Building the Kantorovich potential of five electrons on 10 sites of a simple cubic lattice

A finite lattice model has five electrons, at most one per site. The sites are A (0,0,0), B (1,0,0), C (0,1,0), D (1,1,0), E (2,1,0), F (3,1,0), G (1,2,0), H (2,2,0), J (1,1,1), K (1,2,1). The Coulomb pair energy 60/r is rounded to w = 60, 42, 35, 30, 27, 24, 21, 20, 19 at squared distances r² = 1, 2, 3, 4, 5, 6, 8, 9, 10. The mean occupations are ρ = A 0.6, B 0.8, C 0.6, D 0.4, E 0.2, F 0.4, G 0.6, H 0.4, J 0.4, K 0.6. A plan is a mixture of configurations (lists of occupied sites) with these means, and V is the least mean repulsion of any plan. No quantum state with these occupations has less.

The pair energies are
   B  C  D  E  F  G  H  J  K
A 60 60 42 27 19 27 21 35 24
B    42 60 42 27 30 27 42 27
C       60 30 20 42 27 42 35
D          60 30 60 42 60 42
E             60 42 60 42 35
F                27 42 27 24
G                   60 42 60
H                      35 42
J                         60

Given any potential u on the sites, call a configuration's repulsion minus its sum of u its net energy. If c is the lowest of the 252 net energies, averaging gives V ≥ c + Σ u_i ρ_i. Start from u = 0. The lowest configurations are ABFHK, BCFHK, so V ≥ c = 60 + 19 + 21 + 24 + 27 + 27 + 27 + 42 + 24 + 42 = 313.

If every lowest configuration has at most k electrons in a set S, but ρ(S) > k, raising u on S by δ gains δ(ρ(S) − k), until a fuller configuration ties. Each step scans many sets for an S with a large gain. It lists the configurations that are lowest, then one that ties with them soonest and its present net energy. A site written twice counts double, and is raised by 2δ.
1. S = ABCDEGHJK has ρ = 4.6 but gets 4 from ABFHK, BCFHK. ACEHK has 5 there, at 361, so δ = 48. Now u = (48, 48, 48, 48, 48, 0, 48, 48, 48, 48), c = 121, V ≥ 341.8.
2. S = CDGJ has ρ = 2 but gets at most 1 from ABFHK, ACEHK, BCFHK. ACEGJ has 3 there, at 389 − 48 − 48 − 48 − 48 − 48 = 149, so δ = 28/2 = 14. Now u = (48, 48, 62, 62, 48, 0, 62, 48, 62, 48), c = 107, V ≥ 355.8.
3. S = D has ρ = 0.4 but gets none from ACEGJ, ACEHK, ACFGJ, BCFGJ, BCFHK, BCGHJ. ADFHK has 1 there, at 328 − 48 − 62 − 48 − 48 = 122, so δ = 15. Now u = (48, 48, 62, 77, 48, 0, 62, 48, 62, 48), c = 107, V ≥ 361.8.
4. S = BDEGK has ρ = 2.6 but gets at most 2 from ACEGJ, ACEHK, ACFGJ, ADFHK, BCFGJ, BCFHK, BCGHJ. BCEGK has 4 there, at 385 − 48 − 62 − 48 − 62 − 48 = 117, so δ = 10/2 = 5. Now u = (48, 53, 62, 82, 53, 0, 67, 48, 62, 53), c = 97, V ≥ 364.8.
5. S = ABCD has ρ = 2.4 but gets 2 from ACEGJ, ACEHK, ADFHK, BCEGK, BCFGJ, BCFHK, BCGHJ. ABCHK has 3 there, at 365 − 48 − 53 − 62 − 48 − 53 = 101, so δ = 4. Now u = (52, 57, 66, 86, 53, 0, 67, 48, 62, 53), c = 89, V ≥ 366.4.
6. S = ABDG has ρ = 2.4 but gets at most 2 from ABCHK, ACEGJ, ACEHK, ADFHK, BCEGK, BCFGJ, BCFHK, BCGHJ. ABDHK has 3 there, at 387 − 52 − 57 − 86 − 48 − 53 = 91, so δ = 2. Now u = (54, 59, 66, 88, 53, 0, 69, 48, 62, 53), c = 85, V ≥ 367.2.
7. S = AABCDFGGK has ρ = 5.2 but gets at most 5 from ABCHK, ABDHK, ACEGJ, ADFHK, BCEGK, BCFGJ, BCGHJ. ABEGK has 6 there, at 374 − 54 − 59 − 53 − 69 − 53 = 86, so δ = 1. Now u = (56, 60, 67, 89, 53, 1, 71, 48, 62, 54), c = 80, V ≥ 367.4.
8. S = AABCCDDFGGK has ρ = 6.2 but gets 6 from ABCHK, ABDHK, ABEGK, ACEGJ, ADFHK, BCEGK, BCFGJ. ACDHK has 7 there, at 395 − 56 − 67 − 89 − 48 − 54 = 81, so δ = 1. Now u = (58, 61, 69, 91, 53, 2, 73, 48, 62, 55), c = 74, V ≥ 367.6.

The lowest configurations can now be mixed into ρ, and such a plan attains the bound:
probability | configuration | repulsion | sum of u
0.4 | ABDHK | 60 + 42 + 21 + 24 + 60 + 27 + 27 + 42 + 42 + 42 = 387 | 313
0.4 | BCFGJ | 42 + 27 + 30 + 42 + 20 + 42 + 42 + 27 + 27 + 42 = 341 | 267
0.2 | ACEGK | 60 + 27 + 27 + 24 + 30 + 42 + 35 + 42 + 35 + 60 = 382 | 308
Hence V = 0.4·387 + 0.4·341 + 0.2·382 = 367.6, which is 75.76 below the mean field, Σ_{i<j} w_ij ρ_i ρ_j = 443.36. Relative to that 75.76, the gap was 72% initially, 16% after step 2, 3.7% after step 4, 0.53% after step 6 and 0.26% after step 7.

An error in the potential leaves the bound valid, at this price:
change | a lowest configuration | change in c | change in Σ u_i ρ_i | loss
u_B + 5 | ABCHK | −5 | 4 | 1
u_B − 5 | ACDHK | 0 | −4 | 4
u_C + 5 | ABCHK | −5 | 3 | 2
u_C − 5 | ABDHK | 0 | −3 | 3
u_K + 5 | ABCHK | −5 | 3 | 2
u_K − 5 | ACEGJ | 0 | −3 | 3
u_F + 5 | ADFHK | −5 | 2 | 3
u_F − 5 | ABCHK | 0 | −2 | 2